Barta's bound for the Heisenberg model on a ring of 12 with third-neighbour bonds

For 12 spins 1/2, H = Σ Sᵢ·Sⱼ over 24 bonds: the path 1–2–…–12, 1–4, 1–10, 1–12, 2–5, 2–11, 3–6, 3–12, 4–7, 5–8, 6–9, 7–10, 8–11, 9–12. Bound the lowest energy E with total Sᶻ = 0, and the step from E to the lowest energy with Sᶻ = 1.

Bounds are rounded outwards (lower ones down, upper ones up) unless marked “about”. Errors and the step's range come from the printed bounds.

Rotating the sublattice {1,3,5,7,9,11} by π about z (Marshall) makes every exchange element −1/2, so E ≥ min Hψ/ψ for any ψ > 0 on the 924 configurations with 6 spins down. By Lieb–Mattis the ground state has spin (6 − 6)/2 = 0, so E is its energy. If a counts antiparallel bonds, ψ = 1 has Hψ/ψ = 6 − a. As a is at most 24 and averages 24×2×6×6/(12×11) = 144/11, −18 ≤ E ≤ −7.090.

Take ψ = tᵃ with t = 1.24. Exchanging an antiparallel bond's spins adds −½t^(the change in a) to the diagonal energy. The worst configuration at each a:
a | configurations | down spins of the worst | Hψ/ψ
24 | 2 | {1,3,5,7,9,11} | −6 − ½(24t⁻⁶) ≥ −9.302
18 | 48 | {1,2,4,6,8,10} | −3 − ½(t⁶ + 5t⁻² + 8t⁻⁴ + 4t⁻⁶) ≥ −8.686
16 | 90 | {1,2,3,7,8,9} | −2 − ½(4t² + 12t⁻²) ≥ −8.978
14 | 312 | {1,2,3,6,7,8} | −1 − ½(4t² + 8 + 2t⁻²) ≥ −8.726
12 | 340 | {1,2,5,6,9,10} | −½(12t²) ≥ −9.226
10 | 120 | {1,2,4,5,7,10} | 1 − ½(t⁶ + 2t⁴ + 7t²) ≥ −8.564
8 | 12 | {1…6} | 2 − ½(2t⁶ + 4t⁴ + 2t²) ≥ −7.902
So E ≥ −9.302. Raising t worsens the row a = 12, and lowering it a = 24. Numerically, those values of a hold 8.5% and 25% of the true state's weight.

For comparison, H is the sum of the stars of 4 bonds around {1,3,5,7,9,11}, with the minima −(4 + 2)/4, so E ≥ −6×1.5 = −9.

The eigenvector certifies −8.60571 ≤ E ≤ −8.60570. Barta's and Rayleigh's bounds, each optimized, with parameters counted after symmetry and errors relative to that upper end:
  tᵃ (1 parameter): −9.263 (7.6%) and −8.527 (0.91%)
  a factor per bond (2 parameters): −9.263 (7.6%) and −8.528 (0.90%)
  + pairs at distance 2 (5 parameters): −8.926 (3.7%) and −8.553 (0.61%)
  + all pairs (5 parameters): −8.926 (3.7%) and −8.553 (0.61%)
Rayleigh's best t is about 1.292, and at its unrounded value Barta's bound is about −10.0.

With 5 spins down, such functions give [−8.136, −7.873]. So by them alone the singlet–triplet gap lies between −8.136 + 8.553 = 0.417 and −7.873 + 8.926 = 1.053. That sector's eigenvector certifies [−7.88469, −7.88468], and the two eigenvectors narrow the difference to [0.72101, 0.72103].